A Delsarte–Yudin test of an eigenspace embedding of the M22 graph with all antipodes as a ground state of 1/(r² + 1) on S²⁰

N = 154 classical particles lie on the unit sphere in ℝ²¹, and r is the chord between two. The energy E sums 1/(r² + 1) over all 11781 pairs, and E₀ is its minimum. The candidate is the vertices of the M22 graph, which is distance-regular with intersection array {16, 15; 1, 4}, projected on the eigenspace −6 of its adjacency matrix and normalized, together with their negatives.

Bounds are rounded outwards (lower ones down, upper ones up). Unlike other decimals, differences from a bound (also as percentages) use its printed value, and shares of the slack are rounded so that they add up.

A vertex has 16, 60 others at graph distances 1, 2. The eigenvalue equation for the inner products t_i at distance i reads 16t₁ = −6, 1 + 15t₂ = −6t₁, so they are −3/8, 1/12. Their squares sum to 11/3 over all vertices, which confirms the dimension 77/(11/3) = 21. The negatives repeat each count with the opposite sign.

With t = x·y = 1 − r²/2, a pair has f(t) = 1/(3 − 2t). The zonal polynomials of S²⁰ are P₁ = t, P₂ = (21t² − 1)/20, P₃ = (23t³ − 3t)/20, P₄ = (575t⁴ − 138t² + 3)/440, … Decimals are calculated from unrounded values, and then rounded.
t | partners n | f | P₂ | P₃ | P₄
−1 | 1 | 1/5 | 1 | −1 | 1
−3/8 | 16 | 4/15 | 25/256 | −9/2048 | −375/32768
−1/12 | 60 | 6/19 | −41/960 | 409/34560 | 3901/829440
1/12 | 60 | 6/17 | −41/960 | −409/34560 | 3901/829440
3/8 | 16 | 4/9 | 25/256 | 9/2048 | −375/32768
So E/N = ½ Σ n f = 751483/29070. The candidate's structure factors S_k = 1 + Σ n P_k are S₁ = 0, S₂ = 0, S₃ = 0, S₄ = 60775/27648, so it's a 3-design. Any configuration's S_k are sums of squares, and for h = Σ c_k P_k,
2E/N = 154c₀ − h(1) + Σ n (f − h) + Σ_(k≥1) c_k S_k.
A bound needs h ≤ f and c₁, c₂, … ≥ 0.

In an ideal 3-design, the 153 partners would have Σt = −1, Σt² = 19/3, Σt³ = −1. Gauss quadrature puts them at the roots of 99t² + 15t − 4, that is at −0.2906, 0.1391, with weights 51.85, 101.15. Let h touch f nearby. The divided differences of f at −2/7, −2/7, 1/7, 1/7 are
order 0: 7/25, 7/25, 7/19, 7/19
order 1: 98/625, 98/475, 98/361
order 2: 1372/11875, 1372/9025
order 3: 19208/225625
Newton's products expand as
t + 2/7 = 2/7 + P₁
(t + 2/7)² = 19/147 + (4/7) P₁ + (20/21) P₂
(t + 2/7)²(t − 1/7) = 3/343 + (3/23) P₁ + (20/49) P₂ + (20/23) P₃
So h = 230461/676875 + 0.2339253 P₁ + (784/5415) P₂ + (76832/1037875) P₃. The slack f − h = (19208/225625)(t + 2/7)²(t − 1/7)²/(3/2 − t) is nonnegative on [−1, 1). Hence E₀/N ≥ (154c₀ − h(1))/2 = (154 × 230461/676875 − 178969/225625)/2, and
25.8201 ≤ E₀/N ≤ 25.8509.

These bounds differ by 0.0308, which is 14% of the 0.223 saved over random positions. Of the slack, 37.1% comes from t = −1, 2.5% from t = −3/8, 11.0% from t = −1/12, 2.9% from t = 1/12 and 46.5% from t = 3/8. The candidate is not a ground state: numerical descent reaches a verified E/N ≤ 25.8245, which is below the candidate's E/N by 0.0263, or 85% of the gap. So 25.8201 ≤ E₀/N ≤ 25.8245.

Lower degrees give 25.38 (degree 1, contacts at −0.007) and 25.67 (degree 2, contacts at −1, 0.035).